Bounds on ground-state correlations in the t–J–V model on the square lattice at n = 2/5

Spin-½ electrons move on an infinite two-dimensional lattice, and the operators c are projected so that no site is doubly occupied. The bond vectors, in the lattice basis, are (1,0), (0,1). Each site has four bonds.

  H = Σ_bonds [−t T_ij + V n_i n_j + J(S_i·S_j − (1/4) n_i n_j)],

with T_ij = Σ_σ (c†_iσ c_jσ + h.c.), n_i = n_i↑ + n_i↓ and S_i the spin at i. Here t = 1, V = 3 and J = 0.2. There are n = 2/5 electrons per site, and e is the ground-state energy per site. What can be proved about ⟨S(00)·S(01)⟩ and ⟨T(00,01)⟩ and about other local means, in any ground state averaged over the translations and point symmetries of H? Sites are named by position, so 10 is the site at (1,0).

Bounds and proved ranges are rounded outwards (lower ends down, upper ends up), and a tiny safety margin can shift even round values. Percentages and ratios come from the printed numbers.

Averaging also over spin rotations changes none of the means bounded here. The state's expectation values (moments) have the given density, and obey four more kinds of constraint. Minimizing and maximizing a mean over all symmetric moments that do so is a semidefinite program, whose dual certifies the range.

Positivity: ⟨O†O⟩ ≥ 0 for every O on one bond, and for all linear combinations of the following. Operators are taken from windows: those of radius 0 to 5, counted in bonds, around the site 00 hold 1, 5, 13, 25, 41 and 61 sites. The largest supplies c_i. That of radius 2 supplies S_i; n_i; c†_i c_j; c_i c_j; ñ_i c_j; S_i c_j; S_i S_j; S_i c_l. Here a pair i, j is a bond; l is two bonds from i; ñ_i = n_i − 2/3. Adjoints and all spin components are included. Positivity is also imposed for all O on the sites 00 01 10 11. These involve 842 moments and give e ≥ −0.587.

Energy: a ground state lies below every trial state. Uncorrelated sites, filled at random, have energy 0.944. A Fermi sea with one fixed spin direction on each site in a doubled cell (a net spin of 0.20 per site, densities that differ by up to 0.66 on equivalent sites) gives e ≤ −0.270. Separate strips holding 7/8 of the bonds, in matrix-product states of bond dimension 120, give e ≤ −0.281. So the moments' energy is held below −0.281.

Stationarity: ⟨[H, O]⟩ = 0 for every number-conserving O. A search among O of low degree gave two independent equations with no new moments.

Stability: the state is a ground state of H − μN for some chemical potential μ, so ⟨O†[H − μN, O]⟩ ≥ 0. This is imposed for linear combinations of one-site operators from the window of radius 2. Since μ is unknown, they have to conserve N. For Hermitian O it is the sum rule ⟨[O, [H, O]]⟩ ≥ 0:
  O = n(00) gives 4⟨T(00,01)⟩ ≥ 0;
  O = Sᶻ(00) gives ⟨T(00,01)⟩ − (8/15)⟨S(00)·S(01)⟩ ≥ 0.

The table has the proved ranges as constraints are added, and then as some are weakened again.
constraints | ⟨S(00)·S(01)⟩ | ⟨T(00,01)⟩ | seconds
single bonds and energy | −0.104 to 0.033 | 0.140 to 0.801 | <0.1
positivity and energy | −0.065 to 0.024 | 0.140 to 0.480 | 14
+ stationarity | −0.065 to 0.024 | 0.140 to 0.480 | 14
+ stability | −0.065 to 0.024 | 0.140 to 0.480 | 17
all four, with the mean-field ceiling −0.270 | −0.066 to 0.025 | 0.134 to 0.480 | 19
no energy ceiling | −0.143 to 0.094 | −0.001 to 0.480 | 17
no energy ceiling and no stability | −0.143 to 0.101 | −0.480 to 0.480 | 16
For ⟨S(00)·S(01)⟩, stationarity leaves the range as it is. With no ceiling it is 2.7 times as wide. For ⟨T(00,01)⟩, stationarity leaves the range as it is. With no ceiling it is 1.4 times as wide, and there stability cuts 50% of the range.

With all constraints, the proved ranges are these, beside uncertified values.
mean | bonds apart | proved range | best trial state | mean field
⟨T(00,01)⟩ | 1 | 0.140 to 0.480 | 0.301 | 0.246
⟨T(00,11)⟩ | 2 | −0.160 to 0.350 | 0.098 | 0.113
⟨T(00,20)⟩ | 2 | −0.265 to 0.339 | 0.041 | −0.028
⟨S(00)·S(01)⟩ | 1 | −0.065 to 0.024 | −0.009 | 0.009
⟨S(00)·S(20)⟩ | 2 | −0.156 to 0.097 | 0.026 | 0.067
⟨S(00)·S(11)⟩ | 2 | −0.145 to 0.093 | −0.059 | 0.066
⟨n(00) n(01)⟩ | 1 | 0.000 to 0.117 | 0.055 | 0.037
⟨n(00) n(20)⟩ | 2 | 0.056 to 0.387 | 0.199 | 0.267
⟨n(00) n(11)⟩ | 2 | 0.098 to 0.376 | 0.221 | 0.264

The sign of the spin correlation is left open for ⟨S(00)·S(01)⟩, ⟨S(00)·S(20)⟩ and ⟨S(00)·S(11)⟩. The ranges exclude none of the mean-field values. The energy itself is known to 25% of the 1.225 gained over the uncorrelated sites: −0.587 ≤ e ≤ −0.281.